Where Temple's bound loses for ¹A₁, ³B₂ and ¹B₂ in He₃⁴⁺ beside a charge −1/2 (square, R = 1.25 bohr)

Two electrons move in the continuum around fixed point charges: He(1), He(2), He(3) and X go round a square of side R, where R = 1.25. In atomic units Ĥ = h₁ + h₂ + 1/r₁₂, with h = −∇²/2 − 2/r_He(1) − 2/r_He(2) − 2/r_He(3) + (1/2)/r_X. Energies omit the Coulomb energy among the centres, −2·1/1.25 + 2·4/1.25 − 1/1.768 + 4/1.768 ≈ 6.497. The point group is C2v, with He(1) at (0, 0.88, −0.20), He(2) at (0, 0, 0.68), He(3) at (0, −0.88, −0.20) and X at (0, 0, −1.09). In each of the sectors ¹A₁ (totally symmetric), ³B₂ (transforming like y) and ¹B₂, the levels are E₀ ≤ E₁ ≤ …, with each multiplet counted once. How is a trial function's residual spread over kinetic energy, and what does weighting it gain?

Bounds are rounded outwards (lower ones and ρ down, upper ones up), and gaps and percentages come from the printed numbers. Gaps, w and w·m are rounded up, and shares of ‖r‖² down.

Certified lower bounds on the levels of h include −5.243 (1a₁), −4.005 (1b₂), −3.521 (2a₁) and −1.861 (2b₂). Their sums bound the levels of Ĥ, as the repulsion is positive. Bazley's projection, 1/r₁₂ ≥ (Q r₁₂ Q)⁻¹ with Q spanned by the pairs of 39 orbitals, restores part of it:

sector | some low configurations without repulsion | Bazley's E₀ ≥ | Bazley's E₁ ≥
¹A₁ | (1a₁)² −10.486, 1a₁ 2a₁ −8.764, (1b₂)² −8.010 | −9.465 | −7.773
³B₂ | 1a₁ 1b₂ −9.248, 1b₂ 2a₁ −7.526, 1a₁ 2b₂ −7.104 | −8.580 | −6.901
¹B₂ | 1a₁ 1b₂ −9.248, 1b₂ 2a₁ −7.526, 1a₁ 2b₂ −7.104 | −8.272 | −6.686

For a normalized ψ of K symmetrized correlated Gaussians, λ = ⟨Ĥ⟩ is an upper bound and r = (Ĥ − λ)ψ is the residual. If λ < ρ ≤ E₁, then (Ĥ − E₀)(Ĥ − ρ) ≥ 0, which gives Temple's E₀ ≥ λ − ‖r‖²/(ρ − λ). Even with half its kinetic energy, h is certified to stay above −7.6. So with T the electrons' kinetic energy and any s > 0, Ĥ + c ≥ (T + s)/2 for c = 15.2 + s/2. Dividing the product by Ĥ + c discounts the residual's short wavelengths, and gives the weighted bound E₀ ≥ λ − μ(ρ + c)/(ρ − λ) for a certified μ ≥ 2⟨r|(T + s)⁻¹|r⟩. Both norms are rounded up far enough to cover the rounding of λ.

Both norms come from m(t) = ⟨r|exp(−tT)|r⟩, in which kinetic energies above about 1/t are damped: ‖r‖² = m(0), and μ must be at least 2∫exp(−st)m(t)dt over t > 0. That integrand is convex, so trapezoids overestimate it, and any μ ≥ Σ w·m will do. The weight w is exp(−st) times the lengths of the intervals beside t, with 2/s for the unbounded one. Each sector's first table has m for several bases, and that sum for the largest, all rounded up. Its second compares some smaller bases' gaps with their error, estimated by the height δ of their λ above the best one.

¹A₁ has ρ = −7.773, s = 2 and c = 16.2:

t | m, K = 16 | m, K = 64 | m, K = 256 | w | w·m
0 | 3.09 | 0.718 | 0.121 | 5.00×10⁻⁶ | 6.05×10⁻⁷
5×10⁻⁶ | not computed | not computed | 0.00803 | 2.00×10⁻⁵ | 1.61×10⁻⁷
2×10⁻⁵ | not computed | 0.191 | 0.00302 | 9.50×10⁻⁵ | 2.87×10⁻⁷
0.0001 | not computed | 0.0735 | 0.000882 | 0.000480 | 4.24×10⁻⁷
0.0005 | 0.747 | 0.0247 | 0.000287 | 0.00190 | 5.46×10⁻⁷
0.002 | 0.330 | 0.00798 | 0.000120 | 0.00947 | 1.14×10⁻⁶
0.01 | 0.117 | 0.00240 | 3.77×10⁻⁵ | 0.0471 | 1.78×10⁻⁶
0.05 | 0.0244 | 0.000489 | 6.71×10⁻⁶ | 0.172 | 1.16×10⁻⁶
0.2 | 0.00387 | 5.99×10⁻⁵ | 6.94×10⁻⁷ | 0.637 | 4.43×10⁻⁷
1 | 0.000209 | 3.97×10⁻⁶ | 2.44×10⁻⁸ | 0.244 | 5.96×10⁻⁹

The sum is at most 6.56×10⁻⁶. With μ = 6.56×10⁻⁶ and λ = −9.4155720 the gap is 6.56×10⁻⁶·8.427/1.6425720 ≤ 0.0000337, against Temple's 0.121/1.6425720 ≤ 0.0737. So E₀ ∈ [−9.4156057, −9.4155720].

K | λ | δ | ‖r‖² | μ | Temple gap/δ | weighted gap/δ
4 | −9.324 | 0.0916 | 8.24 | 0.196 | 58 | 12
8 | −9.384 | 0.0316 | 5.84 | 0.0738 | 115 | 12
16 | −9.4082 | 0.00737 | 3.09 | 0.0184 | 256 | 13
32 | −9.4142 | 0.00137 | 1.66 | 0.00331 | 738 | 12
64 | −9.41541 | 0.000162 | 0.718 | 0.000428 | 2699 | 14

³B₂ has ρ = −6.901, s = 5 and c = 17.7:

t | m, K = 16 | m, K = 64 | m, K = 256 | w | w·m
0 | 3.16 | 0.603 | 0.112 | 5.00×10⁻⁶ | 5.60×10⁻⁷
5×10⁻⁶ | not computed | not computed | 0.00391 | 2.00×10⁻⁵ | 7.82×10⁻⁸
2×10⁻⁵ | not computed | 0.115 | 0.00156 | 9.50×10⁻⁵ | 1.49×10⁻⁷
0.0001 | not computed | 0.0440 | 0.000588 | 0.000480 | 2.83×10⁻⁷
0.0005 | 0.686 | 0.0152 | 0.000227 | 0.00190 | 4.32×10⁻⁷
0.002 | 0.274 | 0.00571 | 9.92×10⁻⁵ | 0.00941 | 9.34×10⁻⁷
0.01 | 0.0794 | 0.00164 | 3.14×10⁻⁵ | 0.0457 | 1.44×10⁻⁶
0.05 | 0.0181 | 0.000318 | 5.32×10⁻⁶ | 0.148 | 7.88×10⁻⁷
0.2 | 0.00289 | 4.21×10⁻⁵ | 6.06×10⁻⁷ | 0.203 | 1.24×10⁻⁷

The sum is at most 4.79×10⁻⁶. With μ = 4.79×10⁻⁶ and λ = −8.5592247 the gap is 4.79×10⁻⁶·10.799/1.6582247 ≤ 0.0000312, against Temple's 0.112/1.6582247 ≤ 0.0676. So E₀ ∈ [−8.5592559, −8.5592247].

K | λ | δ | ‖r‖² | μ | Temple gap/δ | weighted gap/δ
2 | −8.279 | 0.280 | 10.4 | 0.367 | 27 | 10
4 | −8.463 | 0.0962 | 8.20 | 0.155 | 55 | 11
8 | −8.531 | 0.0282 | 4.91 | 0.0481 | 107 | 11
16 | −8.5534 | 0.00582 | 3.16 | 0.0124 | 329 | 14
64 | −8.55911 | 0.000115 | 0.603 | 0.000259 | 3162 | 15

¹B₂ has ρ = −6.686, s = 5 and c = 17.7:

t | m, K = 16 | m, K = 64 | m, K = 256 | w | w·m
0 | 3.76 | 0.760 | 0.131 | 5.00×10⁻⁶ | 6.55×10⁻⁷
5×10⁻⁶ | not computed | not computed | 0.00670 | 2.00×10⁻⁵ | 1.34×10⁻⁷
2×10⁻⁵ | not computed | 0.182 | 0.00266 | 9.50×10⁻⁵ | 2.53×10⁻⁷
0.0001 | not computed | 0.0633 | 0.000961 | 0.000480 | 4.62×10⁻⁷
0.0005 | 0.999 | 0.0227 | 0.000371 | 0.00190 | 7.05×10⁻⁷
0.002 | 0.369 | 0.00848 | 0.000164 | 0.00941 | 1.55×10⁻⁶
0.01 | 0.111 | 0.00263 | 4.86×10⁻⁵ | 0.0457 | 2.23×10⁻⁶
0.05 | 0.0262 | 0.000540 | 8.55×10⁻⁶ | 0.148 | 1.27×10⁻⁶
0.2 | 0.00460 | 6.91×10⁻⁵ | 9.83×10⁻⁷ | 0.203 | 2.00×10⁻⁷

The sum is at most 7.46×10⁻⁶. With μ = 7.46×10⁻⁶ and λ = −8.2100826 the gap is 7.46×10⁻⁶·11.014/1.5240826 ≤ 0.0000540, against Temple's 0.131/1.5240826 ≤ 0.0860. So E₀ ∈ [−8.2101366, −8.2100826].

K | λ | δ | ‖r‖² | μ | Temple gap/δ | weighted gap/δ
2 | −7.876 | 0.334 | 10.6 | 0.443 | 27 | 12
4 | −8.104 | 0.106 | 9.11 | 0.182 | 61 | 13
8 | −8.175 | 0.0351 | 5.61 | 0.0597 | 107 | 13
32 | −8.2085 | 0.00158 | 1.96 | 0.00329 | 815 | 15
64 | −8.20990 | 0.000183 | 0.760 | 0.000402 | 2725 | 16

At most 2.72 m(t) of ‖r‖² can lie at kinetic energies T < 1/t, so the rest lies higher. That share is shown for the largest basis, using a lower bound on its ‖r‖². The table also gives the factors by which the error and the two norms fall as K grows, and the enclosure's width relative to the ionization energy (the ion's ground energy, from a separate trial function, less this level's upper bound: −5.239 + 9.415 = 4.176 for ¹A₁, −5.239 + 8.559 = 3.320 for ³B₂, −5.239 + 8.210 = 2.971 for ¹B₂).

sector | share of ‖r‖² | K | δ falls by | μ by | ‖r‖² by | width | seconds for the largest basis
¹A₁ | 1 − 2.72·0.00803/0.120 ≥ 81% at T > 200000 | 16 → 64 | 45 | 43 | 4.3 | 0.00081% | 59
³B₂ | 1 − 2.72·0.00391/0.111 ≥ 90% at T > 200000 | 8 → 64 | 245 | 186 | 8.1 | 0.00094% | 50
¹B₂ | 1 − 2.72·0.00670/0.130 ≥ 85% at T > 200000 | 8 → 64 | 192 | 149 | 7.4 | 0.0018% | 54